Casimir bounds for Ni₇Cu₄ as an 11-site fragment of the body-centred cubic lattice

Sites 1, 6, 7, 10 are Cu²⁺ (s = 1/2); sites 2, 3, 4, 5, 8, 9, 11 are Ni²⁺ (s = 1). H = Σ J Sᵢ·Sⱼ over 16 bonds (model values, cm⁻¹):
J = 40 on 1–4, 9–10
J = 20 on 1–3, 3–6, 3–7, 4–6, 4–7, 6–8, 6–9, 7–8, 7–9, 8–10
J = 12 on 3–5, 5–8
J = 10 on 2–4, 9–11
Bound E₀, the lowest of its 34,992 energies, by splitting H into solvable pieces.

Bounds are rounded outwards (lower ones down, upper ones up). Gaps, the slack and its shares come from the printed numbers.

If H is a sum of pieces, E₀ is at least the sum of their lowest eigenvalues. S(A) sums the spins on the sites A, so S(A)² = Σ s(s+1) + 2Σ Sᵢ·Sⱼ. Two such spins of sizes a and b, coupled to c (written a ⊗ b → c), have S(A)·S(B) = [c(c+1) − a(a+1) − b(b+1)]/2. Images are under the 4 symmetries generated by (6 7) and (1 10)(2 11)(3 8)(4 9).

Minimizing each bond, E₀ ≥ −10×20×(1/2)×(1 + 1) − 2×40×(1/2)×(1 + 1) − 2×10×1×(1 + 1) − 2×12×1×(1 + 1) = −368. That would need S₃·S(1,5,6,7) = −3×1 − 2 = −5, below its minimum −3.5.

A star is a site with some of its neighbours. A linear program shares the couplings among stars:
  20 S₆·S(3,4,8,9) ≥ −20×(1/2)×(4 + 1) = −50; likewise S₇·S(3,4,8,9)
  20 S₁·S(3,4) ≥ −20×(1/2)×(2 + 1) = −30; likewise S₁₀·S(8,9)
  10 S₄·S(1,2) ≥ −10×1×(3/2 + 1) = −25; likewise S₉·S(10,11)
  12 S₅·S(3,8) ≥ −12×1×(2 + 1) = −36
  10 S₁·S₄ ≥ −10×(1/2)×(1 + 1) = −10; likewise S₉·S₁₀
Pairs in several pieces get their full J: 20 + 2×10 = 40 on 1–4 (and pairs equivalent by symmetry). So E₀ ≥ −2×50 − 2×30 − 2×25 − 36 − 2×10 = −266. Bicliques such as S(6,7)·S(3,4,8,9) gain nothing.

Any state's mean energy bounds E₀ from above. A collinear state with 3, 4, 8, 9 down satisfies every bond and gives −2×20 − 2×12 − 12×10 = −184. In a coupled state Sᵢ acts as gᵢS(A) (projection theorem), with g = 1 at first. Joining A to B adds the energy K times the product S(A)·S(B), where K = Σ J gᵢgⱼ over the bonds between them:
  Align S(2,5,11) to 3: g = 1/3.
  Align S(3,4) to 2: g = 1/2.
  Align S(6,7) to 1: g = 1/2.
  Align S(8,9) to 2: g = 1/2.
  S₁ with S(3,4), 1/2 ⊗ 2 → 3/2: product (3.75 − 0.75 − 6)/2 = −1.5, K = 20×(1/2) + 40×(1/2) = 30, energy −45; g scales by (0.75 − 1.5)/3.75 = −1/5 and 6/5.
  S(8,9) with S₁₀, 2 ⊗ 1/2 → 3/2: product (3.75 − 6 − 0.75)/2 = −1.5, K = 20×(1/2) + 40×(1/2) = 30, energy −45; g scales by (6 − 1.5)/3.75 = 6/5 and −1/5.
  S(1,3,4) with S(8,9,10), 3/2 ⊗ 3/2 → 3: product (12 − 3.75 − 3.75)/2 = 2.25, K = 0, energy 0; g scales by 1/2 and 1/2.
  S(1,3,4,8,9,10) with S(6,7), 3 ⊗ 1 → 2: product (6 − 12 − 2)/2 = −4, K = 8×20×(3/10)×(1/2) = 24, energy −96; g scales by (12 − 4)/6 = 4/3 and −1/3.
  S(1,3,4,6…10) with S(2,5,11), 2 ⊗ 3 → 1: product (2 − 6 − 12)/2 = −8, K = 2×12×(1/3)×(2/5) + 2×10×(1/3)×(2/5) = 88/15, energy −704/15.
So E₀ ≤ −2×45 − 96 − 704/15 = −3494/15, with S = 1.

method | certified E₀ | relative gap to −245.07
16 bonds | ≥ −368.00 | 50%
+ 69 stars | ≥ −266.00 | 8.5%
+ 20 bicliques | ≥ −266.00 | 8.5%
+ mixtures of S(A)², S(B)², S(A)·S(B) on pairs, ≤ 6 connected sites, stars or bicliques (0.1 s) | ≥ −266.00 | 8.5%
SDP, ⟨O†O⟩ ≥ 0 for O linear in the spins (26 moments, <0.1 s) | ≥ −430.93 | 76%
SDP, O quadratic (536 moments, 0.3 s) | ≥ −246.64 | 0.64%
collinear | ≤ −184.00 | 25%
coupled | ≤ −232.93 | 5.0%
matrix-product state (70 multiplets kept, S = 1, 0.6 s) | ≤ −245.07 | 0

Uncertified ⟨Sᵢ·Sⱼ⟩, averaged over images, in the matrix-product state (coupled state in brackets): −0.568 (−0.750) on 1–3, −0.854 (−0.750) on 1–4, −1.279 (−1.067) on 2–4, −1.409 (−1.067) on 3–5, −0.630 (−0.600) on 3–6, −0.553 (−0.600) on 4–6. The last split's slack, −245.07 + 266 = 20.93, divides among its pieces by how far their means in that state (from unrounded correlations) exceed their minima:
piece | mean | minimum | share with images
10 S₄·S(1,2) | −21.33 | −25 | 35%
20 S₆·S(3,4,8,9) | −47.32 | −50 | 26%
20 S₁·S(3,4) | −28.44 | −30 | 15%
10 S₁·S₄ | −8.54 | −10 | 14%
12 S₅·S(3,8) | −33.8 | −36 | 11%
Rounding makes the shares total 101%.